An angle-dependent inverse-square term in two dimensions

(a) In polar coordinates in two dimensions, let K = −∇² − 2/r + V(θ)/r² with V = 3 + (1/20) cos θ − (1/10) cos 3θ (ħ²/2m = 1). Decide whether K is bounded below, and if so enclose its lowest energy E₀.
(b) As in (a), with V = 3 + (1/10) cos θ − (1/10) cos 3θ.
(c) As in (a), with V = 3 + (1/2) cos θ − (1/10) cos 3θ.

Bounds are rounded outwards (lower ones down, upper ones up). Gaps and percentages come from the rounded numbers as printed.

(a) Let Λ be the lowest level of the angular operator H = −d²/dθ² + V. The radial problem has Λ/r², so by Hardy's inequality K is bounded below if Λ > 0, and not if Λ < 0. The ground state of H has no node, so work among states even in θ. With c = cos θ ∈ [−1, 1], V = −2c³/5 + 7c/20 + 3.

For real W(θ), integrating ‖ψ′ + Wψ‖² by parts gives H = A†A + U, with A = d/dθ + W and U = V + W′ − W². As A†A ≥ 0, Λ ≥ inf U, and a number lies under U if the difference can be written with no negative term. With W = (bc² + a) sin θ, U = b²c⁶ + (2ab − b²)c⁴ + (3b − 2/5)c³ + (a² − 2ab)c² + (a − 2b + 7/20)c + 3 − a², and inf U is largest near a = −0.0783 and b = 0.134. For W = (2c²/15 − 1/12) sin θ,
  W′ = 2c³/5 − 7c/20 and W² = −4c⁶/225 + c⁴/25 − 7c²/240 + 1/144
  U = 4c⁶/225 − c⁴/25 + 7c²/240 + 431/144
  U − 431/144 = 4c⁶/225 − c⁴/25 + 7c²/240 = (4/225)c²(c² − 9/8)² + c²/150 ≥ 0
so Λ ≥ 431/144 > 2.993055.

Take ψ = 1 − c/20, so that ψ′ = (1/20) sin θ. Averaging over the normalized measure, ⟨cⁿ⁺²⟩/⟨cⁿ⟩ = (n + 1)/(n + 2) and odd moments vanish, so ⟨c²⟩ = 1/2 and ⟨c⁴⟩ = 3/8. Then
  norm = ⟨c²/400 − c/10 + 1⟩ = 1/800 + 1 = 801/800
  kinetic = ⟨−c²/400 + 1/400⟩ = −1/800 + 1/400 = 1/800
  potential = ⟨−c⁵/1000 + c⁴/25 − 3193c³/8000 − 11c²/400 + c/20 + 3⟩ = 3/200 − 11/800 + 3 = 2401/800
and Λ ≤ (1/800 + 2401/800)/(801/800) = 2402/801 < 2.998752.

So K is bounded below. Its Friedrichs extension has E₀ = −4/(1 + 2√Λ)², which increases with Λ: E₀ ≥ −4/(1 + 2√(431/144))² = −4/(1 + √431/6)² > −0.201082 and E₀ ≤ −4/(1 + 2√(2402/801))² < −0.200785.

So −0.201082 ≤ E₀ ≤ −0.200785, a gap of 0.15% of the binding energy. Numerically (uncertified) E₀ ≈ −0.2008142. On the same scale the lower bound misses it by 0.13%, and the upper by 0.015%.

(b) With c = cos θ ∈ [−1, 1], V = −2c³/5 + 2c/5 + 3.

With W = (bc² + a) sin θ, U = b²c⁶ + (2ab − b²)c⁴ + (3b − 2/5)c³ + (a² − 2ab)c² + (a − 2b + 2/5)c + 3 − a², and inf U is largest near a = −0.121 and b = 0.136. For W = (11c²/80 − 1/8) sin θ,
  W′ = 33c³/80 − 2c/5 and W² = −121c⁶/6400 + 341c⁴/6400 − c²/20 + 1/64
  U = 121c⁶/6400 − 341c⁴/6400 + c³/80 + c²/20 + 191/64
  U − 191/64 = 121c⁶/6400 − 341c⁴/6400 + c³/80 + c²/20 = c²(c + 1)(1 − c)[(121/6400)(c + 1)(1 − c) + 99/6400] + c²(c/80 + 1/64) ≥ 0
so Λ ≥ 191/64 > 2.98437.

Take ψ = 1 − c/8, so that ψ′ = (1/8) sin θ. Averaging over the normalized measure, ⟨cⁿ⁺²⟩/⟨cⁿ⟩ = (n + 1)/(n + 2) and odd moments vanish, so ⟨c²⟩ = 1/2 and ⟨c⁴⟩ = 3/8. Then
  norm = ⟨c²/64 − c/4 + 1⟩ = 1/128 + 1 = 129/128
  kinetic = ⟨−c²/64 + 1/64⟩ = −1/128 + 1/64 = 1/128
  potential = ⟨−c⁵/160 + c⁴/10 − 63c³/160 − 17c²/320 − 7c/20 + 3⟩ = 3/80 − 17/640 + 3 = 1927/640
and Λ ≤ (1/128 + 1927/640)/(129/128) = 644/215 < 2.99535.

So K is bounded below. Its Friedrichs extension has E₀ = −4/(1 + 2√Λ)², which increases with Λ: E₀ ≥ −4/(1 + 2√(191/64))² = −4/(1 + √191/4)² > −0.20154 and E₀ ≤ −4/(1 + 2√(644/215))² < −0.20096.

So −0.20154 ≤ E₀ ≤ −0.20096, a gap of 0.29% of the binding energy. Numerically (uncertified) E₀ ≈ −0.201008. On the same scale the lower bound misses it by 0.26%, and the upper by 0.024%.

(c) With c = cos θ ∈ [−1, 1], V = −2c³/5 + 4c/5 + 3.

With W = (kc² + bc + a) sin θ, U = k²c⁶ + 2bkc⁵ + (2ak + b² − k²)c⁴ + (2ab − 2bk + 3k − 2/5)c³ + (a² − 2ak − b² + 2b)c² + (−2ab + a − 2k + 4/5)c − a² − b + 3, and inf U is largest near a = −0.484, b = −0.119 and k = 0.0842. For W = (2c²/25 − 3c/25 − 12/25) sin θ,
  W′ = 6c³/25 − 6c²/25 − 16c/25 + 3/25 and W² = −4c⁶/625 + 12c⁵/625 + 43c⁴/625 − 84c³/625 − 183c²/625 + 72c/625 + 144/625
  U = 4c⁶/625 − 12c⁵/625 − 43c⁴/625 − 16c³/625 + 33c²/625 + 28c/625 + 1806/625
  U − 72/25 = (c + 1)(1 − c)(c + 1/2)²[(c + 1)(4/125 − 4c/625) + 4/625] ≥ 0
so Λ ≥ 72/25 = 2.88.

Take ψ = 1 − 9c/20 + c²/20, so that ψ′ = (9/20 − c/10) sin θ. Averaging over the normalized measure, ⟨cⁿ⁺²⟩/⟨cⁿ⟩ = (n + 1)/(n + 2) and odd moments vanish, so ⟨c²⟩ = 1/2, ⟨c⁴⟩ = 3/8 and ⟨c⁶⟩ = 5/16. Then
  norm = ⟨c⁴/400 − 9c³/200 + 121c²/400 − 9c/10 + 1⟩ = 3/3200 + 121/800 + 1 = 3687/3200
  kinetic = ⟨−c⁴/100 + 9c³/100 − 77c²/400 − 9c/100 + 81/400⟩ = −3/800 − 77/800 + 81/400 = 41/400
  potential = ⟨−c⁷/1000 + 9c⁶/500 − 119c⁵/1000 + 663c⁴/2000 − 293c³/1000 + 3c²/16 − 19c/10 + 3⟩ = 9/1600 + 1989/16000 + 3/32 + 3 = 51579/16000
and Λ ≤ (41/400 + 51579/16000)/(3687/3200) = 53219/18435 < 2.886846.

So K is bounded below. Its Friedrichs extension has E₀ = −4/(1 + 2√Λ)², which increases with Λ: E₀ ≥ −4/(1 + 2√(72/25))² = −4/(1 + 12√2/5)² > −0.207166 and E₀ ≤ −4/(1 + 2√(53219/18435))² < −0.206785.

So −0.207166 ≤ E₀ ≤ −0.206785, a gap of 0.18% of the binding energy. Numerically (uncertified) E₀ ≈ −0.2068181. On the same scale the lower bound misses it by 0.17%, and the upper by 0.016%.